A particle in a wavy disc with the harmonics 2, 3 and 4

A hard wall follows (0.8ρ cos t, ρ sin t), with ρ = 1 + 0.15 cos 2t + 0.05 cos 3t − 0.05 cos 4t. Bound the lowest eigenvalue λ of the continuum −∇² inside.

Bounds, including those on the sums u and v, are rounded outwards (lower ones down, upper ones up). Percentages come from the printed bounds.

The area is 0.811π, so Faber–Krahn gives λ ≥ 7.130. In polar coordinates, these two sums solve −∇²ψ = k²ψ exactly, for k = 2.67 and 2.75:

u = J₀(2.67r) + 0.02 J₁(2.67r) cos θ + 0.09 J₂(2.67r) cos 2θ + 0.31 J₃(2.67r) cos 3θ − 1.3 J₄(2.67r) cos 4θ − 0.88 J₅(2.67r) cos 5θ + 6.2 J₆(2.67r) cos 6θ + 17 J₇(2.67r) cos 7θ − 110 J₈(2.67r) cos 8θ
v = J₀(2.75r) + 0.03 J₁(2.75r) cos θ + 0.14 J₂(2.75r) cos 2θ + 0.26 J₃(2.75r) cos 3θ − 1.2 J₄(2.75r) cos 4θ − 0.67 J₅(2.75r) cos 5θ + 5.3 J₆(2.75r) cos 6θ + 14 J₇(2.75r) cos 7θ − 82 J₈(2.75r) cos 8θ

Along the part of the wall that symmetry doesn't repeat, with each term rounded to three decimals and left out if that gives zero:

t | r, θ | u on the wall | v on the wall
0° | 0.920, 0.0° | −0.026 + 0.010 + 0.040 + 0.065 − 0.090 − 0.016 + 0.024 + 0.012 − 0.012 = 0.007 | −0.063 + 0.015 + 0.063 + 0.058 − 0.092 − 0.014 + 0.024 + 0.012 − 0.011 = −0.008
15° | 0.929, 18.5° | −0.039 + 0.010 + 0.032 + 0.037 − 0.026 + 0.001 − 0.009 − 0.008 + 0.011 = 0.009 | −0.076 + 0.014 + 0.051 + 0.033 − 0.026 + 0.001 − 0.009 − 0.008 + 0.010 = −0.010
30° | 0.940, 35.8° | −0.053 + 0.008 + 0.013 − 0.020 + 0.078 + 0.017 − 0.022 − 0.004 − 0.004 = 0.013 | −0.090 + 0.012 + 0.020 − 0.018 + 0.079 + 0.015 − 0.022 − 0.004 − 0.004 = −0.012
45° | 0.919, 51.3° | −0.025 + 0.006 − 0.009 − 0.058 + 0.081 + 0.004 + 0.015 + 0.012 − 0.007 = 0.019 | −0.062 + 0.009 − 0.014 − 0.052 + 0.083 + 0.003 + 0.015 + 0.012 − 0.007 = −0.013
60° | 0.859, 65.2° | 0.060 + 0.005 − 0.024 − 0.053 + 0.011 − 0.010 + 0.014 − 0.001 + 0.007 = 0.009 | 0.023 + 0.007 − 0.039 − 0.048 + 0.012 − 0.008 + 0.014 − 0.001 + 0.006 = −0.034
75° | 0.800, 77.9° | 0.146 + 0.002 − 0.031 − 0.028 − 0.037 − 0.007 − 0.003 − 0.005 = 0.037 | 0.110 + 0.003 − 0.050 − 0.025 − 0.038 − 0.006 − 0.003 − 0.005 = −0.014
90° | 0.800, 90.0° | 0.146 − 0.034 − 0.056 − 0.011 − 0.004 = 0.041 | 0.110 − 0.055 − 0.057 − 0.011 − 0.004 = −0.017
105° | 0.870, 102.1° | 0.044 − 0.002 − 0.034 + 0.034 − 0.050 + 0.011 − 0.005 + 0.008 + 0.001 = 0.007 | 0.007 − 0.003 − 0.055 + 0.030 − 0.051 + 0.009 − 0.005 + 0.008 + 0.001 = −0.059
120° | 0.954, 114.8° | −0.071 − 0.004 − 0.026 + 0.067 + 0.016 + 0.015 + 0.025 + 0.002 + 0.015 = 0.039 | −0.108 − 0.006 − 0.042 + 0.060 + 0.017 + 0.013 + 0.025 + 0.002 + 0.014 = −0.025
135° | 0.983, 128.7° | −0.108 − 0.006 − 0.009 + 0.067 + 0.102 − 0.005 + 0.021 − 0.018 − 0.013 = 0.031 | −0.144 − 0.008 − 0.014 + 0.059 + 0.103 − 0.004 + 0.021 − 0.018 − 0.012 = −0.017
150° | 0.940, 144.2° | −0.053 − 0.008 + 0.013 + 0.020 + 0.078 − 0.017 − 0.022 + 0.004 − 0.004 = 0.011 | −0.090 − 0.012 + 0.020 + 0.018 + 0.079 − 0.015 − 0.022 + 0.004 − 0.004 = −0.022
165° | 0.872, 161.5° | 0.041 − 0.010 + 0.030 − 0.032 − 0.021 − 0.001 − 0.006 + 0.005 + 0.007 = 0.013 | 0.004 − 0.015 + 0.048 − 0.029 − 0.021 − 0.006 + 0.005 + 0.006 = −0.008
180° | 0.840, 180.0° | 0.087 − 0.011 + 0.036 − 0.053 − 0.066 + 0.011 + 0.014 − 0.006 − 0.006 = 0.006 | 0.050 − 0.016 + 0.058 − 0.047 − 0.068 + 0.009 + 0.014 − 0.006 − 0.006 = −0.012

A fine grid with a bound on the second derivative proves u ≥ 0.0051 and v ≤ −0.0058 on the whole wall. As v(0) = 1, a nodal domain of v lies inside, so λ ≤ 2.75² = 7.5625. If u were negative somewhere inside, that nodal domain would have the level 2.67², and so by Faber–Krahn an area of at least 0.8112π. The area 0.811π is too small. So u is positive, and by Barta λ ≥ 2.67² = 7.1289, which falls short of the first bound. Linear programs for the coefficients, which must leave a margin for the gaps in the grid, give:

highest order | lower | upper | gap/upper | time
0 | 5.97 | 9.27 | 36% | 0.2 s
1 | 6.20 | 9.17 | 32% | 0.4 s
2 | 6.20 | 8.42 | 26% | 0.4 s
4 | 6.99 | 7.66 | 8.7% | 0.5 s
7 | 7.17 | 7.51 | 4.5% | 0.7 s
11 | 7.27 | 7.41 | 1.9% | 1.0 s
17 | 7.320 | 7.362 | 0.57% | 1.5 s

The best lower bound, 7.320, beats Faber–Krahn by 2.7%.